A lower bound from overlapping impurity models for an acyclic C₁₄H₁₆ non-Kekulé diradical in the Hubbard model

The molecule is C₁₄H₁₆, with the SMILES [CH2]C(=C)C=C([CH2])C(C=C)=C(C=C)C=C. Its 14 carbons, numbered in that order, have one π orbital each, and the 13 bonds are 1–2–3, 4–5–6, 7–8–9, 10–11–12, 13–14, 2–4, 5–7, 7–10 and 10–13. The Hamiltonian is H = −t Σ hᵢⱼ + U Σ nᵢ↑nᵢ↓, where hᵢⱼ = Σσ (c†ᵢσ cⱼσ + h.c.) hops along a bond. Here t = 1 and U = 2, so energies are in units of t.

We bound E₀, the lowest energy of this finite lattice model with 14 π electrons, by writing H as small impurity models plus free electrons.

Bounds are rounded outwards (lower ones down, upper ones up). Gaps and their percentages come from the printed numbers.

The Hückel levels are ±2.263, ±1.851, ±1.466, ±1.094, ±1, ±0.333 and 0 (twice), so 14 free electrons leave an open shell, with two in the two orbitals at 0. The best determinant found, with Sᶻ = 1, gives −9.822 and a matrix-product state of bond dimension 320 gives E₀ ≤ −10.658. The difference, 0.836, serves as the correlation energy.

Let P be the spin-summed density matrix of free electrons at a temperature τ. For τ = 0.5, the best of seven tried for single atoms, the chemical potential is 0.00 and the occupations, each rounded from its full value, are 1.98, 1.95, 1.90, 1.80, 1.76, 1.32, 1.00 (×2), 0.68, 0.24, 0.20, 0.10, 0.05 and 0.02. In P, atom i is tied to just one other orbital, its bath fᵢ ∝ Σ Pᵢⱼcⱼ over j ≠ i. Since 2n↑n↓ = (n − 1)² + (n − 1), we take from H, for each atom, the two-orbital piece (nᵢ − 1)² − vΣσ(c†ᵢσfᵢσ + h.c.), with fᵢ normalized. What remains has no interaction, and the lowest energies of all the parts add up to a lower bound, although the fᵢ overlap. A piece's lowest energy is 0.5 − √(0.25 + 4v²). Below, fᵢ is row i of 100P, rounded and without its smallest entries, for the first of the equivalent atoms; v is tuned; and the slack is the piece's mean in the symmetry-averaged trial state less its bound.

atoms | fᵢ ∝ | v | energy ≥ | slack
1, 3 | 56c₂ − 8c₅ | 0.22 | −0.1661 | 0.107
2 | 56c₁ + 56c₃ + 48c₄ − 8c₆ − 5c₇ | 1.12 | −1.7952 | 0.076
4 | 50c₅ + 48c₂ − 7c₈ − 6c₁₀ | 0.29 | −0.2658 | 0.140
5 | 58c₆ + 50c₄ + 43c₇ − 8c₁ − 8c₃ − 8c₉ − 5c₁₁ − 5c₁₃ | 0.84 | −1.2529 | 0.069
6 | 58c₅ − 8c₂ − 8c₈ − 7c₁₀ | 0.23 | −0.1795 | 0.106
7 | 50c₈ + 46c₁₀ + 43c₅ − 9c₁₂ − 9c₁₄ − 5c₂ | 0.44 | −0.5122 | 0.111
8 | 66c₉ + 50c₇ − 8c₆ − 7c₄ − 6c₁₁ − 6c₁₃ | 0.7 | −0.9867 | 0.053
9 | 66c₈ − 9c₁₀ − 8c₅ | 0.32 | −0.3122 | 0.062
10 | 49c₁₁ + 49c₁₃ + 46c₇ − 9c₉ − 7c₆ − 6c₄ | 0.52 | −0.6540 | 0.112
11, 13 | 67c₁₂ + 49c₁₀ − 9c₁₄ − 6c₈ − 5c₅ | 0.61 | −0.8185 | 0.046
12, 14 | 67c₁₁ − 9c₇ − 9c₁₃ | 0.4 | −0.4434 | 0.056

The 14 pieces add up to at least −8.8145. H's one-body matrix less theirs has eigenvalues e = ±0.953, ±0.447, ±0.157, ±0.011, ±0.002, ±0.001 and 0 (twice), and the remainder is Σ e(n − 1) over those orbitals. With 14 electrons Σ e(n − 1) is at least −3.143, so E₀ ≥ −3.143 − 8.8145 = −11.9575. The 14 pieces' slacks add up to 1.147, which is 88% of the 1.2995 between this and the upper bound.

With P unrounded, τ sets how far the baths reach. A piece can also be a bond with its baths (orthogonalized to it and each other), any one-body terms and tuned shares of U. Each bound is found and verified in about 0.5 s for atoms and 2.0 s for bonds, and gaps are shares of the correlation energy.

τ | neighbours' share of Σ Pᵢⱼ², i ≠ j | E₀ ≥ from 14 atoms | gap | E₀ ≥ from 13 bonds | gap
0.1 | 89% | −12.487 | 219% | −11.064 | 49%
0.2 | 93% | −12.207 | 185% | −11.079 | 50%
0.3 | 95% | −12.012 | 162% | −11.097 | 53%
0.5 | 97% | −11.957 | 155% | −11.052 | 47%
0.7 | 99% | −12.037 | 165% | −11.017 | 43%
1 | 99% | −12.163 | 180% | −11.028 | 44%
2 | 99.9% | −12.358 | 203% | −11.148 | 59%

At τ = 0.7, the 16 connected triples with their baths (up to six orbitals, 68 s) give E₀ ≥ −10.845, a gap of 22%. Without baths, the bounds and gaps are −16.012 (640%) for atoms, −13.922 (390%) for bonds, −12.306 (197%) for triples and −11.417 (91%) for connected sets of four. At best, −10.845 ≤ E₀ ≤ −10.658. At other U, the best of those temperatures give:

U | best determinant | E₀ ≤ | τ | E₀ ≥ from atoms | gap | τ | E₀ ≥ from bonds | gap
0.5 | −14.398 | −14.462 | 0.1 | −14.769 | 480% | 0.1 | −14.526 | 100%
1 | −12.803 | −13.055 | 0.2 | −13.737 | 271% | 0.1 | −13.211 | 62%
4 | −6.015 | −7.337 | 1 | −9.215 | 142% | 1 | −7.869 | 40%
8 | −3.187 | −4.211 | 2 | −5.879 | 163% | 2 | −4.656 | 43%